A quantum dot of six unit cubes in two layers

Layer 1:
A · ·
B C D
E · ·

Layer 2:
· · ·
· · F
· · ·

Layers are stacked along z, with x to the right and y up the page. Bound the lowest eigenvalue λ of the continuum −∇² in the union of A to F, with ψ = 0 on its surface. Then bound the probabilities of some well-occupied cubes.

Bounds, including those on probabilities, are rounded outwards (lower ones down, upper ones up). Gaps and the probabilities' ranges come from the printed bounds.

Enlarging the dot lowers λ, so the enclosing 3×3×2 box gives λ ≥ π²(1/9 + 1/9 + 1/4) ≥ 4.660. The ball of the same volume 6, with a radius just under 1.1273, lies lower too (Faber–Krahn), so λ ≥ π²/1.1273² ≥ 7.766. Along a wall-to-wall chord of length ℓ, the kinetic energy is at least π²/ℓ² per unit probability. Summed over the axis-parallel chords through a point, 1/ℓ² is 1/9 + 1/9 + 1 = 11/9 in B; 1/9 + 1/4 + 1 = 49/36 in D; 1/9 + 1 + 1 = 19/9 in A, C and E; 1/4 + 1 + 1 = 9/4 in F. So λ ≥ 11π²/9 ≥ 12.06.

A plane section, which costs at least its own lowest level (certified separately), can replace two of the chords. Each cube then pays for its section and for the chord normal to it.

normal | sections and their lower bounds | a cheapest cube | λ ≥
x | ABE 10.96; DF 12.33; C 19.73 | B: 10.96 + π²/9 | 12.05
y | BCDF 9.35; A, E 19.73 | B: 9.35 + π²/9 | 10.44
z | ABCDE 8.00; F 19.73 | D: 8.00 + π²/4 | 10.46

The inscribed 1×3×1 box ABE gives λ ≤ 19π²/9 ≤ 20.84. A better trial state mixes the normalized ground states of three boxes, each extended by zero: u₁ on ABE (1×3×1, level 20.84), u₂ on BCD (3×1×1, level 20.84) and u₃ on DF (1×1×2, level 22.21). Where they overlap, (∫uᵢuⱼ, ∫∇uᵢ·∇uⱼ) is (0.256, 3.10) for u₁u₂; (0.214, 2.89) for u₂u₃. These are rounded to the safe side, and ψ = 9u₁ + 10u₂ + 4u₃ has ∫ψ² ≥ 260.2 and ∫|∇ψ|² ≤ 4916.6, so λ ≤ 18.90.

Hersch's method gives each shared face its own number p, and adds p∫ψ² over that face to the energy on one side and −p∫ψ² on the other, which changes nothing in total. Each cube then separates into intervals with these Robin coefficients at their ends (∞ at walls), and λ is at least the lowest cube's level. The table gives each interval's two coefficients and its ground state, with rounded constants and coordinates measured within the cube, and adds up the exact levels, each rounded down.

cube | x ends: ground state | y | z | level ≥
A | (∞, ∞): sin(πx) | (−1.7, ∞): sinh(1.55(1−y)) | (∞, ∞): sin(πz) | 9.86 − 2.42 + 9.86 = 17.30
B | (∞, 1.5): sin(2.17x) | (1.7, 1.7): cos(1.62y − 0.81) | (∞, ∞): sin(πz) | 4.72 + 2.62 + 9.86 = 17.20
C | (−1.5, 0): cosh(1.62(1−x)) | (∞, ∞): sin(πy) | (∞, ∞): sin(πz) | −2.64 + 9.86 + 9.86 = 17.08
D | (0, ∞): cos(πx/2) | (∞, ∞): sin(πy) | (∞, 1.7): sin(2.22z) | 2.46 + 9.86 + 4.94 = 17.26
E | (∞, ∞): sin(πx) | (∞, −1.7): sinh(1.55y) | (∞, ∞): sin(πz) | 9.86 − 2.42 + 9.86 = 17.30
F | (∞, ∞): sin(πx) | (∞, ∞): sin(πy) | (−1.7, ∞): sinh(1.55(1−z)) | 9.86 + 9.86 − 2.42 = 17.30

Hence λ ≥ 17.08, set by C, which beats the planes' 12.05. Subdividing tightens this. Each row below uses the optimal p on its grid for the lower bound, and Rayleigh–Ritz with piecewise triquadratic functions for the upper one. Graded parts grow as 1:3:5 from both ends.

parts per side | numbers p | functions | lower | upper | gap/upper | time
1 | 5 | 11 | 17.21 | 18.27 | 5.8% | 8 ms
2 equal | 92 | 207 | 17.33 | 18.07 | 4.1% | 20 ms
4 equal | 944 | 2303 | 17.59 | 17.93 | 1.9% | 0.1 s
4 graded | 944 | 2303 | 17.68 | 17.91 | 1.3% | 0.1 s
6 graded | 3420 | 8591 | 17.77 | 17.89 | 0.67% | 0.8 s

Add a potential ±v where the ground state has probability P. As a trial state it gives λ(±v) ≤ λ ± vP, so with λ ≤ 17.89, Hersch's lower bounds on λ(+v) and λ(−v) confine P.

place | v | λ(+v) ≥ | λ(−v) ≥ | proved range of P | best trial state
B | 2 | 18.63 | 16.40 | 37.0% to 74.5% | 59.2%
C | 2 | 18.02 | 17.16 | 6.5% to 36.5% | 20.4%
A | 5 | 17.94 | 16.92 | 1.0% to 19.4% | 7.8%